E⊗e Jahn–Teller model: lowest level of a sector

A doublet (σz = ±1, σ₊ = σ₋† = |↑⟩⟨↓|) couples to the two circular components a and b of an untruncated vibration. In units of a's quantum,
H = a†a + b†b + 0.8(aσ₊ + a†σ₋) + 0.8(b†σ₊ + bσ₋).
Enclose the lowest energy E among the states that H connects to |0,1,↓⟩ (no quanta in a, one in b).

Bounds are rounded outwards (lower ones down, upper ones up). Gaps, misses and percentage errors come from the printed numbers.

aσ₊ annihilates |0,1,↓⟩, and b†σ₊ and a†σ₋ alternately generate |0,1,↓⟩, |0,2,↑⟩, |1,2,↓⟩, |1,3,↑⟩, |2,3,↓⟩, …. In this chain d(n) = ⟨n|H|n⟩ and β(n) = ⟨n−1|H|n⟩², counting sites from 0.
|j,j+1,↓⟩: d(2j) = j + (j+1) = 2j + 1, β(2j) = 0.64j.
|j,j+2,↑⟩: d(2j+1) = j + (j+2) = 2j + 2, β(2j+1) = 0.64(j+2).
Thus d = 1, 2, 3, 4, 5, 6, 7, 8, … and β = 0, 1.28, 0.64, 1.92, 1.28, 2.56, 1.92, 3.2, ….

For any weight q > 0, a link can lower the energy by at most qψ(n)² + (β/q)ψ(n−1)², by a completed square. So H ≥ diag R, with R(n) = d(n) − q(n) − β(n+1)/q(n+1) and q(0) = 0. The weights q(2j) = 2j and q(2j+1) = 0.8(j+2) give
R(2j) = 2j + 1 − 2j − 0.8 = 0.2,
R(2j+1) = 2j + 2 − 0.8(j+2) − 0.32 = 1.2j + 0.08.
So R = 0.2, 0.08, 0.2, 1.28, 0.2, … and E ≥ R(1) = 0.08.

Now keep sites 0 to 4 exact. For the tail, q(2j) = j and q(2j+1) = j+2 give
R(2j) = 2j + 1 − j − 0.64 = j + 0.36,
R(2j+1) = 2j + 2 − (j+2) − 0.64 = j − 0.64.
Beyond site 4, R(n) ≥ R(5) = 1.36 ≥ x = 0.171, so there the pivots of H − x, eliminated inwards by p(n) = d(n) − x − β(n+1)/p(n+1), are at least q(n). From q(5) = 4, rounding down:
p(4): 4.829 − 2.56/4 → 4.189
p(3): 3.829 − 1.28/4.189 → 3.523
p(2): 2.829 − 1.92/3.523 → 2.284
p(1): 1.829 − 0.64/2.284 → 1.548
p(0): 0.829 − 1.28/1.548 → 0.002
All are positive, so E ≥ 0.171. The state ψ = (50, −37, 13, −5, 1) has Σψ² = 4064 and Σdψ² = 2500 + 2738 + 507 + 100 + 5 = 5850, and the links subtract 2(1850√1.28 + 481√0.64 + 65√1.92 + 5√1.28) ≥ 5147.1, so ⟨H⟩ ≤ (5850 − 5147.1)/4064 ≤ 0.173.

The coupling lowers the level by S = d(0) − E ≈ 0.827. Each row is a separate certificate, whose pivots keep more digits than the worked ones.
last site kept | lower (pivots) | upper (chain cut there) | gap/S | time
1 | 0.03 | 0.27 | 0.29 | 3 ms
2 | 0.168 | 0.191 | 0.028 | 3 ms
3 | 0.1701 | 0.1744 | 0.0052 | 3 ms
4 | 0.17258 | 0.17284 | 3.1e-4 | 4 ms
6 | 0.1726627 | 0.1726638 | 1.3e-6 | 4 ms
7 | 0.172663092 | 0.172663154 | 7.5e-8 | 3 ms

The bound 0.08 misses by 11% of S, of which 93.9% is ⟨R⟩ − R(1) and 6.1% the dropped squares. Uncertified, ⟨a†a⟩ ≈ 0.0479, ⟨b†b⟩ ≈ 1.39 and ⟨σz⟩ ≈ −0.324.

Second-order perturbation theory about site 0 gives 1 − 1.28/1 ≈ −0.280, which is too low by 55% of S. Fourth order adds (1.28/1²)(1.28/1 − 0.64/2) ≈ 1.229, and the sum, 0.949, is too high by 94% of S.

With the couplings scaled by λ, new round weights, and the miss and S taken from each row's upper bound:
λ | bound from the least R | E | its miss/S
0.25 | 0.92000 | [0.92425, 0.92426] | 5.6%
0.5 | 0.6800 | [0.7317, 0.7318] | 19%
1.5 | −0.6000 | [−0.5095, −0.5094] | 6.0%
2 | −1.560 | [−1.286, −1.285] | 12%
3 | −3.608 | [−3.144, −3.143] | 11%